6 repelling beads joined by 9 springs

Classical beads a to f move in three dimensions. Each of the springs ab, ac, bc, bd, be, bf, cd, cf, de has the energy r²/2, and each of the 15 pairs of beads adds 1/r, r being their distance. Springs can cross. Enclose the lowest energy E₀.

Bounds are rounded outwards (lower ones down, upper ones up), the best c down, and energies in other dimensions up. Gaps come from the printed bounds.

For any w > 0, 1/r ≥ m(w) − wr²/2 with m = (3/2)w^(1/3), and equality at w = 1/r³. Giving each pair a weight w leaves Σ m(w) plus a quadratic form in the positions, with the matrix Ω = L − L(w), where L is the springs' graph Laplacian and L(w) that of the weights. So Ω ⪰ 0 proves E₀ ≥ Σ m(w).

Equal weights. The degrees are 2, 5, 4, 3, 2, 2, and det(λ − L) = λ(λ − 2)(λ − 6)(λ³ − 10λ² + 30λ − 26). Its lowest nonzero root, 1.5188, must cover the eigenvalue 6w of L(w), so w = 0.2531 (rounded down) and E₀ ≥ 14.23.

Paths. There are 9, 6 pairs at graph distances D = 1, 2. Try w = c/D³. By Cauchy–Schwarz a pair's r² is at most D times the sum of r² along a shortest path, so it loads each spring there by c/D², shared equally among such paths. The loads, divided by c, are
be: 1 + (5/2)/4 = 1.625
ab bf: 1 + 2/4 = 1.5
cd: 1 + (3/2)/4 = 1.375
ac bd cf: 1 + 1/4 = 1.25
bc de: 1 + (1/2)/4 = 1.125
Loads up to 1 keep Ω ⪰ 0, so c ≈ 0.6154. The unrounded c gives m ≈ 1.2759, 0.6379 and E₀ ≥ 15.31. Testing Ω directly allows c = 0.7305, for 16.21.

Free weights. E is convex in the Gram matrix of the beads, so its minimum in 5 dimensions is easy to find, and its unrounded distances give the best w, here rounded down.
pairs | D | r | w | m
ab bf | 1 | 1.202 | 0.576 | 1.24805
ac cf | 1 | 1.094 | 0.764 | 1.37127
bc | 1 | 0.938 | 1.21 | 1.59840
bd | 1 | 1.035 | 0.902 | 1.44931
be | 1 | 1.213 | 0.56 | 1.23639
cd | 1 | 1.194 | 0.587 | 1.25595
de | 1 | 1.049 | 0.865 | 1.42921
ad df | 2 | 1.837 | 0.161 | 0.81602
ae ef | 2 | 2.229 | 0.0902 | 0.67271
af | 2 | 1.699 | 0.204 | 0.88301
ce | 2 | 1.947 | 0.135 | 0.76949
Ω has the diagonal 0.205, 1.176, 0.54, 0.324, 0.26, 0.205, and exact elimination finds only the positive pivots 0.205, 0.298, 0.008, 0.004, 0.0007. So E₀ ≥ 16.8378. Weights of 14 digits (<0.01 s) give 16.843045, and with the best of 150 descents in 3D,
16.843045 ≤ E₀ ≤ 16.843046.

Relative to the upper bound, the gap is 16% with equal weights, 9.1% with paths, 3.8% with the best c and under 0.0001% with free weights. The relaxed optimum spans 3 dimensions (numerically), with Σx² = 3.57, 1.44, 0.751 along its principal axes. The best energies found in 1D (19.3112) and in 2D (17.1613) obey the same bound.